Stretching zero-point energy of disilylmethane

Consider the 8 bonds to hydrogen of disilylmethane (SMILES [SiH3]C[SiH3]), leaving out all other motion: 1 and 2 are Si–H (1.494 Å, a = 1.46 Å⁻¹); 3, 4, 5 and 6 are Si–H (1.493 Å, a = 1.46 Å⁻¹); 7 and 8 are C–H (1.105 Å, a = 1.94 Å⁻¹). With Δrᵢ a bond's extension and aᵢ its Morse parameter, let xᵢ = aᵢΔrᵢ ∈ ℝ, pᵢ = −i∂/∂xᵢ and yᵢ = 1 − exp(−xᵢ). Wilson's kinetic matrix and B3LYP/def2-SVP force constants, rounded and without couplings under 0.4%, give symmetric matrices g and f. In cm⁻¹, H = p·gp + y·fy, with

p·gp = 36.9(p₁² + p₂² + p₃² + p₄² + p₅² + p₆²) + 68.2(p₇² + p₈²) − 0.81(p₁p₃ + p₁p₄ + p₂p₅ + p₂p₆ + p₃p₄ + p₅p₆) − 3p₇p₈,
y·fy = 33400(y₁² + y₂²) + 33500(y₃² + y₄² + y₅² + y₆²) + 34700(y₇² + y₈²) + 710(y₁y₃ + y₁y₄ + y₂y₅ + y₂y₆) + 690(y₃y₄ + y₅y₆).

Bound its lowest eigenvalue E. All claims are about this model, not about experiment.

Bounds, including any figure marked "at least", are rounded outwards (lower ones down, upper ones up); within lower bounds, ε and d·η/2 are rounded up, and the bonds' energies down. The percentages below come from the printed numbers.

Uncoupled, each bond would be a Morse oscillator with energy √(gᵢᵢfᵢᵢ) − gᵢᵢ/4, in all 2·1100.9372 + 4·1102.5978 + 2·1521.3063 = 9654.8782. Since |2gᵢⱼpᵢpⱼ| ≤ ε(gᵢᵢpᵢ² + gⱼⱼpⱼ²) for ε = |gᵢⱼ|/√(gᵢᵢgⱼⱼ), and likewise for f, paying for the cross terms leaves the shares (0.978, 0.978, 0.978, 0.978, 0.978, 0.978, 0.978, 0.978) of the gᵢᵢ and (0.978, 0.978, 0.978, 0.978, 0.978, 0.978, 1, 1) of the fᵢᵢ. So E ≥ 2·1076.71 + 4·1078.34 + 2·1504.66 = 9476.1, and with one quantum in bond 1 the next level is at least 11575.4.

Completing a square with any vector field F(x) gives p·gp ≥ div F − F·g⁻¹F. Take F = N(y − η) for a matrix N with diagonal d, so that div F = Σdᵢ(1 − yᵢ), and put η = f⁻¹d/2. What remains is a quadratic form, and

E ≥ tr N − d·η/2 whenever f − Nᵀg⁻¹N ⪰ 0.

For N = diag(1109.5, 1109.5, 1110.9, 1110.9, 1110.9, 1110.9, 1521.3, 1521.3) that matrix has the pivots 31.7, 31.7, 39.6, 10.3, 39.6, 10.3, 749, 4.08, and E ≥ 9705.2 − 87.48. The choice N = √(gf) makes the matrix vanish. Its trace is half the sum of the harmonic frequencies 2219.9, 2219.9, 2222.7, 2222.7, 2224.3, 2224.3, 3042.7, 3110.4, which before their rounding is at least 9743.3724. It has d = (1110.03, 1110.03, 1111.70, 1111.70, 1111.70, 1111.70, 1538.26, 1538.26) and η = (0.0163, 0.0163, 0.0163, 0.0163, 0.0163, 0.0163, 0.0222, 0.0222), whose unrounded values give d·η/2 ≤ 88.2941.

From above, take the product of exp(−bᵢ(1 − mᵢ)xᵢ + bᵢyᵢ), with b = (30.09, 30.09, 30.13, 30.13, 30.13, 30.13, 22.56, 22.56) and means ⟨y⟩ = m = (0.0163, 0.0163, 0.0163, 0.0163, 0.0163, 0.0163, 0.0222, 0.0222). Its energy is 4784.007 (kinetic) + 4783.336 (variances) + 88.675 (m·fm). Ritz's method multiplies it by polynomials in y. Each distance below is to the best opposite bound, 9655.084028 or 9655.084029, relative to the anharmonic correction 88.2941.

method | bound | distance | time
N diagonal | ≥ 9617.72 | 42% | 50 ms
N on bonds that meet (22 entries) | ≥ 9655.0783 | 0.0065% | 20 ms
N full (64 entries) | ≥ 9655.0783 | 0.0065% | 10 ms
degree 0 (1 function) | ≤ 9656.02 | 1.1% | 40 ms
degree 2 (45 functions) | ≤ 9655.096 | 0.014% | 50 ms
degree 4 (495 functions) | ≤ 9655.084042 | 1.6×10⁻⁵% | 80 ms
degree 6 (3003 functions) | ≤ 9655.084029 | 1.1×10⁻⁶% | 200 ms

Temple's inequality, with the variance 0.0004648 at degree 6 and the next level's bound 11575.4, gives E ≥ 9655.084028. That beats the full N. So 9655.084028 ≤ E ≤ 9655.084029 for disilylmethane, and the uncoupled value is too low by at least 0.20.

Forcing some entries of N to zero, and maximizing its trace again, shows what the 5 kinds of pair with the largest |NᵢⱼNⱼᵢ| are worth; the loss is the fall in the lower bound. Couplings are relative to the geometric mean of the diagonal, and the correlation of the y's is the Ritz state's.

pairs | bonds | in g | in f | correlation | loss
(7,8) | C–H, C–H | −0.022 | 0 | −0.011 | 33
(3,4) (5,6) | Si–H, Si–H | −0.011 | 0.010 | −0.011 | 1.7
(1,3) (1,4) (2,5) (2,6) | Si–H, Si–H | −0.011 | 0.011 | −0.011 | 1.5
(3,6) (4,5) | Si–H, Si–H | 0 | 0 | 0.000 | <0.3
(3,5) (4,6) | Si–H, Si–H | 0 | 0 | 0.000 | <0.3

For other masses, recalculate the full N, and the Ritz value at degree 6 with b and m adapted to the new g. A deuteron on bond 1 makes g₁₁ = 19.09 and 9347.7104 ≤ E ≤ 9347.7162. A deuteron on bond 3 makes g₃₃ = 19.09 and 9347.2458 ≤ E ≤ 9347.2516. A deuteron on bond 7 makes g₇₇ = 36.75 and 9253.7382 ≤ E ≤ 9253.7444. In this model deuterium therefore prefers bond 7 (C–H), by at least 93 cm⁻¹.

Gaps and ratios use the printed bounds unless stated. Intermediate decimals and uncertified values are each rounded from full precision. The final lower bound is from Temple's inequality.